Weighted clusters for the spin-1 Heisenberg model in a field on the hyperhoneycomb lattice, J = (1, 0.2), h = 1

Spins 1 sit on the infinite hyperhoneycomb lattice (the three-coordinated net (10,3)-b). Its 3D cell has four sites (A1 to A4), and A2(0,1,0) is A2 shifted by (0,1,0) cells. Each cell's six bonds form two symmetry classes:
class 1, J₁ = 1: A1–A4, A2–A3 (making dimers)
class 2, J₂ = 0.2: A1–A2, A1–A2(0,1,0), A3–A4(0,0,−1), A3–A4(1,0,−1) (making chains)
H = Σ J Sᵢ·Sⱼ − h Σ Sᶻᵢ counts each bond once, with h = 1 and ħ = 1. Bound the ground-state energy per site, e.

Bounds are rounded outwards (lower ones down, upper ones up). Unless stated otherwise, gaps and percentages come from the printed numbers.

Let c₁, c₂ be the means of ⟨S·S⟩ over each class and m that of ⟨Sᶻ⟩ over the sites. Then e = 0.5 c₁ + 0.2 c₂ − m. Let each bond take the field (5/7)|J| from each end. One bond has S·S = −2, −1, 1 at total spin 0, 1, 2, and its lowest levels there are −2, −12/7, −3/7 in class 1; −0.4, −12/35, −3/35 in class 2. Term by term, e ≥ −(1/2) × 2 − 0.4 = −1.4000.

Any state bounds e from above. These repeat a unit along the given cell vectors, perhaps with commuting or disjoint gates on top, so that interval arithmetic can evaluate them on the infinite lattice.
optimized unit | repeated by | e ≤
four unentangled spins | (1,0,0) (0,1,0) (0,0,1) | −0.8785
four spins with 6 commuting gates exp(−iθSᶻSᶻ), one a bond, in local axes | (1,0,0) (0,1,0) (0,0,1) | −1.0566
one 8-site cluster | (1,1,0) (1,0,−1) (1,−1,0) | −1.0862
one 8-site cluster joined by two 3-site and one 2-site gate | (1,1,0) (1,0,−1) (1,−1,0) | −1.0938

For Anderson's cluster bound, spread one cell's total couplings, 2 for c₁, 0.8 for c₂ and −4 for m, over the matching terms in a cluster, to make an operator W. Averaged over its symmetry copies, ⟨W⟩ = 4e in the ground state, so e ≥ λ/4 for its lowest eigenvalue λ. The weights can be tuned, and other terms added with weights that cancel over equivalent places, since neither changes that average. These are five of 17 clusters tried with tuned weights, each the best trade-off of bound and simplicity in its size range, except IV, picked as a weaker contrast:
I, A1 with its three neighbours: A1, A4, A2, A2(0,1,0)
II, a class-2 bond with three of its four neighbours: A1, A2, A3, A4, A1(0,−1,0)
III, a class-2 bond with its four neighbours and one further site: A1, A2, A3, A4, A1(0,−1,0), A2(0,1,0), A3(0,1,0)
IV, A1 with two of its three neighbours and four further sites: A1, A2, A2(0,1,0), A1(0,1,0), A1(0,−1,0), A4(0,1,0), A4(0,−1,0)
V, a class-2 bond with its four neighbours and two further sites: A1, A2, A3, A4, A1(0,−1,0), A2(0,1,0), A3(0,1,0), A4(0,−1,0)

The table has certified lower bounds on e, with the number of free weights in brackets. The gap is from a row's best bound to the best trial state's energy, relative to that energy's magnitude, 1.0938.
cluster | sites | bonds by class | equal weights | tuned weights | added one- and two-site terms | added three-site terms | gap | seconds
I | 4 | 1+2 | −1.5777 | −1.1644 (2) | −1.1557 (6) | none free | 5.7% | 0.4
II | 5 | 2+2 | −1.2830 | −1.1482 (6) | −1.1328 (34) | −1.1315 (84) | 3.4% | 2
III | 7 | 3+3 | −1.2466 | −1.1324 (10) | −1.1246 (82) | not run | 2.8% | 6
IV | 7 | 2+4 | −1.3641 | −1.2027 (4) | −1.1890 (20) | −1.1860 (48) | 8.4% | 3
V | 8 | 4+3 | −1.1651 | −1.1282 (5) | −1.1221 (41) | not run | 2.6% | 6
On V, tuned weights close 52% of the gap from −1.1651 and added one- and two-site terms 8.6%. The 5 sites of II beat the 7 of IV by 0.0545.

Number the sites of III from 1 to 7. Each row's terms share its weight evenly.
for | terms | equal weight | mean in a ground state of that W | tuned weight
c₁ | 1–4 | 2/3 | −1.359 | 0.999
c₁ | 2–3 | 2/3 | −1.674 | 0.702
c₁ | 6–7 | 2/3 | −1.659 | 0.299
c₂ | 1–2 | 4/15 | −0.815 | 0.412
c₂ | 1–6 | 4/15 | −0.967 | 0.282
c₂ | 2–5 | 4/15 | −0.901 | 0.106
m | 1 | −4/7 | 0.202 | −1.202
m | 2 | −4/7 | −0.368 | −0.846
m | 3 | −4/7 | 0.561 | −0.544
m | 4 | −4/7 | 0.383 | −0.769
m | 5 | −4/7 | 0.920 | −0.033
m | 6 | −4/7 | −0.043 | −0.376
m | 7 | −4/7 | 0.345 | −0.23
Equal weights let m be −0.368 on site 2 but 0.920 on the equivalent site 5. Tuning gives these two terms the weights −0.85 and −0.033, and both means become 0.214 in a mixture of the tuned W's lowest states. For total Sᶻ = −1, 0, 1, 2, 3, W's lowest levels are −4.3601, −4.4921, −4.5294, −4.5291, −4.4507, and no other sector goes below the least of them. With these rounded weights, interval Cholesky factorization proves W ≥ −4.5295, so e ≥ −1.1324.

That optimum still tells apart operators that the lattice makes equivalent. Added terms equalize the sets (a), (b) and (c) in turn, each the best of up to four tried, using 14 of the 72 further free weights.
set | added terms | mean just before its turn | weight
(a) | SˣSˣ + SʸSʸ on 1–3 | 0.637 | −0.17
(a) | SˣSˣ + SʸSʸ on 1–7 | 0.628 | −0.29
(a) | SˣSˣ + SʸSʸ on 2–4 | 0.668 | 0.15
(a) | SˣSˣ + SʸSʸ on 3–5 | 0.786 | 0.01
(a) | SˣSˣ + SʸSʸ on 4–6 | 0.711 | 0.3
(b) | (Sᶻ₁)² | 0.606 | 0.25
(b) | (Sᶻ₂)² | 0.604 | 0.08
(b) | (Sᶻ₃)² | 0.549 | −0.08
(b) | (Sᶻ₄)² | 0.549 | −0.19
(b) | (Sᶻ₅)² | 0.542 | −0.01
(b) | (Sᶻ₆)² | 0.582 | −0.01
(b) | (Sᶻ₇)² | 0.558 | −0.04
(c) | Sᶻ₁Sᶻ₃ | 0.082 | −0.04
(c) | Sᶻ₁Sᶻ₇ | 0.069 | −0.14
(c) | Sᶻ₂Sᶻ₄ | 0.082 | 0.07
(c) | Sᶻ₃Sᶻ₅ | 0.055 | −0.06
(c) | Sᶻ₄Sᶻ₆ | 0.086 | 0.17
The 13 earlier weights are now 1.17, 0.59, 0.24, 0.4, 0.32, 0.08, −1.43, −0.73, −0.47, −0.82, −0.01, −0.33, −0.21. With this rounding, W ≥ −4.5060, so e ≥ −1.1265, a gain of 0.0059. With unrounded weights, the three steps bring 53%, 38% and 9% of the gain. The table's −1.1246 comes from a separate certificate, with all 82 free weights tuned to seven decimals.

The best lower bound is the table's entry for V with added one- and two-site terms, whose certificate isn't printed. So −1.1221 ≤ e ≤ −1.0938, which is 0.2153 to 0.2436 below the unentangled state's −0.8785. Diagonalizing 8 sites with periods (1,1,0) (1,0,−1) (1,−1,0) gives an uncertified −1.1194.
uncertified mean | optimum of cluster V | best trial state | difference × coefficient in e
c₁ | −1.4883 | −1.4990 | −0.0054
c₂ | −0.7593 | −0.6254 | 0.0268
m | 0.2260 | 0.2192 | 0.0068
The last column adds up to 0.0282, which differs from cluster V's gap of 0.0283 owing to rounding.

Retuning cluster III, without added terms, at other values of h gives these bounds, beside its uncertified means:
h | e ≥ | c₁ | c₂ | m
0.25 | −1.0624 | −1.86 | −0.65 | 0.02
0.5 | −1.0695 | −1.81 | −0.72 | 0.04
0.75 | −1.0904 | −1.65 | −0.82 | 0.13
1.25 | −1.1972 | −1.36 | −0.78 | 0.29
1.5 | −1.2844 | −1.10 | −0.61 | 0.41
2 | −1.5274 | −0.73 | −0.34 | 0.55
Used as a trial state at another h, the original ground state has energy e + (−m)(h − 1), which can't be below that row's bound. Since e ≤ −1.0938, h = 1.5 gives m ≤ (−1.2844 + 1.0938)/(−0.5) ≤ 0.382 and h = 0.5 gives m ≥ (−1.0695 + 1.0938)/0.5 ≥ 0.048.